Casimir bounds for a Heisenberg magnet on a graph of seven sites and twelve bonds

Site i has spin sᵢ and spin vector Sᵢ (ħ = 1). Enclose the lowest eigenvalue E₀ of
  (a) H = S₁·S₂ + S₁·S₃ + 2S₁·S₄ + S₂·S₃ + S₂·S₄ + 2S₂·S₅ + S₃·S₄ + 2S₃·S₅ + 2S₄·S₅ + S₄·S₆ + S₅·S₆ + S₆·S₇, with spin 1/2 on sites 1, 2, 3, 6 and 7; 5/2 on sites 4 and 5
  (b) H = 3S₁·S₂ + 3S₁·S₃ − S₁·S₄ − S₂·S₃ − S₂·S₄ − S₂·S₅ − S₃·S₄ − S₃·S₅ + 2S₄·S₅ + 2S₄·S₆ + 2S₅·S₆ + 3S₆·S₇, with all spins 1/2

Bounds are rounded outwards (lower ones down, upper ones up). Percentages come from the rounded numbers as printed.

(a) Giving each term its own lowest eigenvalue, E₀ ≥ −38. Larger blocks can do better, and the addition of angular momenta solves some of them.

If the spins of two groups of sites add up to p ≥ q, the scalar product of their spin vectors is at least −q(p + 1). Allowing stars (a site with some of its neighbours), write H as the sum of the left sides in
  S₁·S₄ ≥ −(1/2)·(7/2) = −7/4
  (1/2)S₆·S₇ ≥ −(1/2)·(1/2)·(3/2) = −3/8
  (1/2)S₁·(S₂ + S₃ + S₄) ≥ −(1/2)·(1/2)·(9/2) = −9/8
  (1/2)S₂·(S₁ + S₃ + S₄ + S₅) ≥ −(1/2)·(1/2)·7 = −7/4
  (1/2)S₃·(S₁ + S₂ + S₄ + S₅) ≥ −7/4
  (1/2)S₄·(S₁ + S₂ + S₃ + S₅ + S₆) ≥ −(1/2)·(5/2)·(11/2) = −55/8
  (1/2)S₅·(S₂ + S₃ + S₄) ≥ −(1/2)·(5/2)·(9/2) = −45/8
  S₅·(S₂ + S₃ + S₄ + S₆) ≥ −(5/2)·5 = −25/2
  (1/2)S₆·(S₄ + S₇) ≥ −(1/2)·(1/2)·4 = −1
The shared terms add up: 1 + 1/2 + 1/2 = 2 for S₁·S₄; 1/2 + 1/2 = 1 for S₆·S₇, S₁·S₂, S₁·S₃, S₂·S₃, S₂·S₄, S₃·S₄, S₄·S₆; 1/2 + 1/2 + 1 = 2 for S₂·S₅, S₃·S₅, S₄·S₅. So E₀ ≥ −131/4 = −32.75.

Over all pairs of a group with total spin S, Σ Sᵢ·Sⱼ = [S(S+1) − Σ sᵢ(sᵢ+1)]/2. Allowing fully connected groups, write H as the sum of the left sides in
  S₁·S₄ ≥ −7/4
  S₆·S₇ ≥ −(1/2)·(3/2) = −3/4
  S₁·(S₂ + S₃ + S₄) ≥ −(1/2)·(9/2) = −9/4
  S₅·(S₂ + S₃) ≥ −1·(7/2) = −7/2
  S₂·S₃ + S₂·S₄ + S₂·S₅ + S₃·S₄ + S₃·S₅ + S₄·S₅ ≥ (0 − 2·(3/4) − 2·(35/4))/2 = −19/2
  S₄·S₅ + S₄·S₆ + S₅·S₆ ≥ (3/4 − 2·(35/4) − 3/4)/2 = −35/4
Here 1 + 1 = 2 for S₁·S₄, S₂·S₅, S₃·S₅, S₄·S₅. So E₀ ≥ −53/2 = −26.5. Allowing bipartite blocks (two groups with every bond between them) gains nothing.

For an upper bound, take the state with
  S₂ + S₃ + S₄ (spin 7/2) and S₁ + S₅ (spin 3) coupled to spin 1/2 up, with scalar product −27/2 and ⟨S₁ᶻ⟩ = −1/6, ⟨S₂ᶻ⟩ = ⟨S₃ᶻ⟩ = 3/14, ⟨S₄ᶻ⟩ = 15/14, ⟨S₅ᶻ⟩ = −5/6
  the singlet S₆·S₇ = −3/4
In a group of sites at its largest spin p, Sᵢ acts as sᵢ/p times the group's spin, and an inner bond gives sᵢsⱼ. The moments follow from a rule: if spins p and q are coupled to total spin S with Sᶻ = S, the first has the mean z component [S(S+1) + p(p+1) − q(q+1)]/(2S + 2). A bond between separate factors of the state gives ⟨Sᵢᶻ⟩⟨Sⱼᶻ⟩. This gives ⟨H⟩ = −9/28 − 9/28 + 2·(−45/28) + 1/4 + 5/4 + 2·(−45/28) + 5/4 + 2·(−45/28) + 2·(−225/28) − 3/4 = −341/14 ≤ −24.3571.

Hence −26.5 ≤ E₀ ≤ −24.3571, a gap of 8.8% of the trial energy's depth below the spectrum's mean (at 0). Numerically (uncertified) E₀ ≈ −24.5324, so the lower bound has 92% of the slack.

(b) Term by term, E₀ ≥ −51/4.

Allowing stars, write H as the sum of the left sides in
  −S₁·S₄ ≥ −1/4
  −S₂·S₃ ≥ −1/4
  −S₂·S₄ ≥ −1/4
  −S₂·S₅ ≥ −1/4
  −S₃·S₄ ≥ −1/4
  −S₃·S₅ ≥ −1/4
  2S₄·S₅ ≥ −2·(1/2)·(3/2) = −3/2
  S₆·S₇ ≥ −3/4
  3S₁·(S₂ + S₃) ≥ −3·(1/2)·2 = −3
  2S₆·(S₄ + S₅ + S₇) ≥ −2·(1/2)·(5/2) = −5/2
Here 1 + 2 = 3 for S₆·S₇. So E₀ ≥ −37/4 = −9.25.

Allowing fully connected groups, write H as the sum of the left sides in
  −S₁·S₄ ≥ −1/4
  −S₂·S₃ ≥ −1/4
  −S₂·S₄ ≥ −1/4
  −S₂·S₅ ≥ −1/4
  −S₃·S₄ ≥ −1/4
  −S₃·S₅ ≥ −1/4
  3S₆·S₇ ≥ −3·(1/2)·(3/2) = −9/4
  3S₁·(S₂ + S₃) ≥ −3
  2[S₄·S₅ + S₄·S₆ + S₅·S₆] ≥ 2(3/4 − 3·(3/4))/2 = −3/2
So E₀ ≥ −33/4 = −8.25. Allowing bipartite blocks gains nothing.

For an upper bound, take the state with
  S₁ and S₂ + S₃ (spin 1) coupled to spin 1/2 up, with scalar product −1 and ⟨S₁ᶻ⟩ = −1/6, ⟨S₂ᶻ⟩ = ⟨S₃ᶻ⟩ = 1/3
  the singlets S₄·S₅ = S₆·S₇ = −3/4
This gives ⟨H⟩ = 3·(−1/2) + 3·(−1/2) − 1/4 + 2·(−3/4) + 3·(−3/4) = −7.

Hence −8.25 ≤ E₀ ≤ −7, a gap of 18% of the trial energy's depth below the spectrum's mean (at 0). Numerically E₀ ≈ −7.0288, so the lower bound has 98% of the slack.